Resonant atoms and molecules on the kagome lattice at filling 1

Each site of the infinite kagome lattice (corner-sharing triangles) holds any number of atoms a and molecules b, with n = n_a + 2n_b. A site has 4 neighbours.
H = −Σ_⟨ij⟩ K_ij + Σ u_i, with K_ij = a_i†a_j + ½b_i†b_j + h.c. and u = 3n(n − 1) − 3n_b − ¾(b†a² + h.c.).
Bound e, the lowest energy per site at mean density ⟨n⟩ = 1.

Bounds and percentage ranges are rounded outwards (lower ends down, upper ends up), and the tail's coefficients down. Gaps and other percentages come from the printed numbers.

Anderson's bound writes H as a sum of overlapping cluster Hamiltonians h, each at least its lowest level. Single bonds need no chemical potential here. Each h conserves N = Σ n, so small N can be diagonalized (levels at or near the minimum are rounded down, to certified floors). For the tail of large N, h is bounded by a sum of one-site floors, since ±K_ij ≤ n_i + n_j, and b†a² + h.c. ≤ 4n_b + ¼n_a(n_a − 1) gives u ≥ −(93/16)n + (45/16)n².
A bond has h = −K₁₂ + ¼(u₁ + u₂). On |b, 0⟩, |a, a⟩, |a², 0⟩ (symmetrized) it is [1/4, 0, −(3/16)√2; 0, 0, −2; −(3/16)√2, −2, 3/2]. For N = 0…6 the lowest levels are 0, −1, −1.4, −1.108, −0.132, 1.551, 3.945. For whole n the floor is 0.70312n² − 2.4532n ≥ 2n − 7.03152 on each end, so h ≥ 2N − 14.064, which is at least −0.064 from N = 7 on. So e ≥ 2 × (−1.4) ≥ −2.800.

For the star of bonds around a site, let h be 0.58u − 0.18n at the centre, plus the mean of 0.42u + 0.46n − 2K over its 4 neighbours. For N = 0…8 the lowest levels are 0, −1.043, −1.555, −1.864, −2.016, −2.0178, −1.868, −1.569, −1.125, and none is below −0.537 from there to N = 17. For whole n the floor is 1.63125n² − 5.55125n ≥ n − 6.5775 on the centre and 0.29531n² − 0.99532n ≥ n − 3.32817 on each of 4 tips, so h ≥ N − 19.891, which is at least −1.891 from N = 18 on. The stars add up to H with u replaced by u + 0.28n, so e ≥ −0.28 − 2.0178 ≥ −2.298.

Trial states bound e from above. The best Gutzwiller product of one-site states that was found has probabilities P(0), P(1), … ≈ 0.233, 0.554, 0.193, 0.019, 0.001, <0.001, … with |⟨a⟩| = 0.92 and |⟨b⟩| = 0.07. From its unrounded amplitudes, on-site energy 1.408 and hopping −3.421 give e ≤ −2.013. Products of clusters of 2 sites, holding 1/4 of the bonds, give −2.031. Those of 3 sites, holding 1/2 of the bonds, give −2.056.

In the table, a cluster's bonds first have equal weights within a class, each with its share of its ends. Then each u, n and bond gets its own weight. The chemical potential is optimized for every entry. Sectors up to the listed N are certified one by one, on symmetric states, which hold the lowest level by Perron–Frobenius. A star's rim is the bonds among its tips. Gaps from the reweighted bounds to −2.056 are relative to T = 3.43, the size of the hopping energy in the cluster product.
clusters | sites | N ≤ | states in the largest sector | e ≥ (equal) | e ≥ (reweighted) | gap | seconds
bonds | 2 | 18 | 195 | −2.800 | −2.800 | 22% | 0.2
pairs of adjacent bonds | 3 | 11 | 458 | −2.524 | −2.511 | 13% | 0.3
triangles | 3 | 11 | 164 | −2.507 | −2.507 | 13% | 0.1
stars | 5 | 18 | 19971 | −2.305 | −2.298 | 7.1% | 4
stars with their rims | 5 | 18 | 48842 | −2.330 | −2.298 | 7.1% | 16

Once averaged over the lattice's symmetries, a state has the same ⟨n⟩, ⟨u⟩ and ⟨K⟩ throughout each class, and reweighting exploits that. The optimum of the equally weighted stars with their rims has these uncertified averages:
part | averages | its best share of the class's u or K
α: 1 site of degree 4 | ⟨n⟩ = 1.00, ⟨u⟩ = 1.28 | 0.57
β: 4 sites of degree 2 | ⟨n⟩ = 1.00, ⟨u⟩ = 1.18 | 0.43
4 bonds α–β | ⟨K⟩ = 1.75 | 0.99
2 bonds β–β | ⟨K⟩ = 1.81 | 0.01
After reweighting, ⟨u⟩ = 1.24 on sites and ⟨K⟩ = 1.77 on bonds. Leaving the weights of n, of u or of the bonds unoptimized gives −2.301, −2.324 or −2.327. With all weights free, also making equivalent sites agree on every P(n) up to n = 4 gives −2.297. At the reweighted optimum (−2.298) the 5-site cluster has N = 5, and P(n) ≈ 0.213, 0.586, 0.189, 0.012, <0.001, … on a site of degree 4, against 0.228, 0.562, 0.192, 0.017, 0.001, <0.001, … in the cluster product. Thus −2.297 ≤ e ≤ −2.056, and the Gutzwiller bound is too high by 1.2% to 8.3% of T.

With the hopping scaled by s, using reweighted triangles:
s | e ≥ | Gutzwiller e ≤
1/4 | −0.215 | −0.012
1/2 | −0.824 | −0.467
3/4 | −1.625 | −1.189
5/4 | −3.428 | −2.889
3/2 | −4.371 | −3.796
2 | −6.294 | −5.663
As e is concave in s, the true hopping energy at s = 1 is at least (−6.294 + 2.056)/1 = −4.238 and at most (−2.056 + 0.824)/0.5 = −2.464.